A massless particle in a harmonic trap with a Gaussian plug: local-energy bounds for a nonlocal operator

In the continuum in three dimensions (ħ = c = 1), H = |p| + V(r), where |p| = √(−∇²) and V = r²/2 + 20e^(−2r²). Bound the lowest level E for ℓ = 0, ℓ = 1 and ℓ = 3. Gaps are relative to the kinetic energy.

Bounds are rounded outwards (lower ones down, upper ones up). Gaps come from the printed numbers.

Dividing out r^ℓ turns each sector into the radial problem in D = 3 + 2ℓ dimensions. The kernel of |p| is negative off the diagonal, so Barta's inequality survives: E ≥ inf L, with L = V + (|p|ψ)/ψ, for any positive ψ. Take ψ = z^h Q(z), with z = a²/(a² + r²), h = (D + 1)/2 and a polynomial Q. Since z^h is the Poisson kernel, |p| acts on it by a derivative in a, and further derivatives give |p|z^(h+j) = z^h Tⱼ(z)/a, with T₀ = 2hz − 1 and Tⱼ₊₁ = Tⱼ + [Tⱼ/2 − (1 − z)(hTⱼ + zTⱼ′)]/(h + j). For each number of terms, a is chosen anew and linear programs choose Q, which is rounded to integers, and interval arithmetic proves each infimum. The tables show L at a few radii, the Ritz upper bound from the same functions, and the gap between the two bounds.

For ℓ = 0, D = 3, and the recursion starts with T₀ = −1 + 4z, T₁ = −1/4 − 2z + 6z², T₂ = −1/8 − z/2 − 3z² + 8z³ and T₃ = −5/64 − z/4 − 3z²/4 − 4z³ + 10z⁴.
- a = 2.5 and Q = 1 give L = V + (−2 + 8z)/5 ≥ 2.11, tightest at r ≈ 1.5. This ψ has ⟨|p|⟩ = 3/5 and ⟨V⟩ ≈ 4.5061.
- a = 1.5 and Q = 21 − 20z give L = V + (−32 + 248z − 240z²)/(3Q) ≥ 2.29, tightest at r ≈ 1.6.
- a = 1.2 and Q = 11 − 27z + 17z² give L = V + (−255 + 3580z − 8520z² + 5440z³)/(48Q) ≥ 2.48, tightest at r ≈ 1.5.
- a = 1.5 and Q = 1 + 22349z − 51223z² + 29686z³ give L = V + (−48147 − 848128z + 8495952z² − 16912896z³ + 9499520z⁴)/(48Q) ≥ 2.63, tightest at r ≈ 0.71 and 1.6.
- a = 1.5 and Q = 6 − 134z + 1069z² − 2711z³ + 2768z⁴ − 997z⁵ give L ≥ 2.886, tightest at r ≈ 0.99 and 1.8.
terms | L(0.3) | L(1) | L(2) | L(4) | L(10) | lower | upper | gap | lower bound's time
1 | 17.93 | 4.19 | 2.58 | 8.05 | 49.69 | 2.11 | 5.107 | 275% | 7 ms
2 | 13.84 | 4.36 | 2.64 | 7.91 | 49.57 | 2.29 | 3.994 | 156% | 0.1 s
3 | 20.06 | 3.39 | 2.82 | 7.97 | 49.60 | 2.48 | 3.765 | 118% | 0.2 s
4 | 19.78 | 3.39 | 2.89 | 7.46 | 47.20 | 2.63 | 3.085 | 42% | 0.3 s
6 | 17.93 | 2.889 | 2.895 | 3.061 | 49.34 | 2.886 | 2.995 | 10% | 1.5 s
With up to eight terms Ritz reaches 2.989, which leaves a gap of 9.4% of the kinetic energy, itself about 1.09.

For ℓ = 1, D = 5, and the recursion starts with T₀ = −1 + 6z, T₁ = −1/6 − 2z + 8z², T₂ = −1/16 − 3z/8 − 3z² + 10z³ and T₃ = −1/32 − 3z/20 − 3z²/5 − 4z³ + 12z⁴.
- a = 2 and Q = 1 give L = V + (−1 + 6z)/2 ≥ 2.72, tightest at r ≈ 1.6. This ψ has ⟨|p|⟩ = 5/4 and ⟨V⟩ ≈ 3.1126.
- a = 1.5 and Q = 19 − 18z give L = V + (−32 + 300z − 288z²)/(3Q) ≥ 2.82, tightest at r ≈ 1.6.
- a = 1.2 and Q = 6 − 16z + 11z² give L = V + (−965 + 15330z − 38640z² + 26400z³)/(288Q) ≥ 3.01, tightest at r ≈ 1.6.
- a = 1.5 and Q = 1 + 24282z − 58938z² + 36326z³ give L = V + (−119965 − 2552412z + 27941952z² − 58774720z³ + 34872960z⁴)/(120Q) ≥ 3.13, tightest at r ≈ 0.86 and 1.6.
- a = 2 and Q = 29 − 251z + 612z² + 320z³ − 1843z⁴ + 1156z⁵ give L ≥ 3.321, tightest at r ≈ 1.7.
terms | L(0.3) | L(1) | L(2) | L(4) | L(10) | lower | upper | gap | lower bound's time
1 | 19.18 | 5.11 | 3.01 | 8.10 | 49.62 | 2.72 | 4.363 | 110% | 8 ms
2 | 14.82 | 5.13 | 3.04 | 8.01 | 49.54 | 2.82 | 3.828 | 68% | 0.1 s
3 | 23.06 | 3.66 | 3.21 | 8.04 | 49.55 | 3.01 | 3.699 | 46% | 0.2 s
4 | 22.68 | 3.39 | 3.27 | 7.57 | 47.32 | 3.13 | 3.407 | 19% | 0.3 s
6 | 22.10 | 3.345 | 3.329 | 6.529 | 49.96 | 3.321 | 3.3698 | 3.3% | 0.6 s
With up to eight terms Ritz reaches 3.3625, which leaves a gap of 2.8% of the kinetic energy, itself about 1.49.

For ℓ = 3, D = 9, and the recursion starts with T₀ = −1 + 10z, T₁ = −1/10 − 2z + 12z², T₂ = −1/40 − z/4 − 3z² + 14z³ and T₃ = −1/112 − z/14 − 3z²/7 − 4z³ + 16z⁴.
- a = 2 and Q = 1 give L = V + (−1 + 10z)/2 ≥ 3.9, tightest at r ≈ 1.7. This ψ has ⟨|p|⟩ = 9/4 and ⟨V⟩ ≈ 2.4454.
- a = 1.2 and Q = 7 − 22z + 18z² give L = V + (−35 + 730z − 2120z² + 1680z³)/(8Q) ≥ 4.08, tightest at r ≈ 1.9.
- a = 1.5 and Q = 1 + 28418z − 76940z² + 53438z³ give L = V + (−55857 − 1656320z + 21957360z² − 51636480z³ + 34200320z⁴)/(60Q) ≥ 4.16, tightest at r ≈ 1.1 and 1.9.
- a = 2 and Q = 152 − 1641z + 6231z² − 8869z³ + 4418z⁴ − 242z⁵ give L ≥ 4.2904, tightest at r ≈ 1.6 and 2.2.
- With two terms the search removed under 15% of the error, so no bound is listed.
terms | L(0.4) | L(1) | L(2) | L(5) | L(10) | lower | upper | gap | lower bound's time
1 | 18.91 | 6.71 | 4.01 | 12.69 | 49.69 | 3.9 | 4.696 | 33% | 8 ms
3 | 23.70 | 4.42 | 4.10 | 12.47 | 49.53 | 4.08 | 4.407 | 14% | 0.2 s
4 | 23.06 | 4.59 | 4.18 | 11.87 | 47.68 | 4.16 | 4.330 | 7.1% | 0.3 s
6 | 22.10 | 4.3239 | 4.2913 | 13.115 | 50.09 | 4.2904 | 4.29899 | 0.36% | 0.8 s
With up to eight terms Ritz reaches 4.29729, which leaves a gap of 0.29% of the kinetic energy, itself about 2.39.

The step from ℓ = 0 to ℓ = 1 is between 0.33 and 0.48.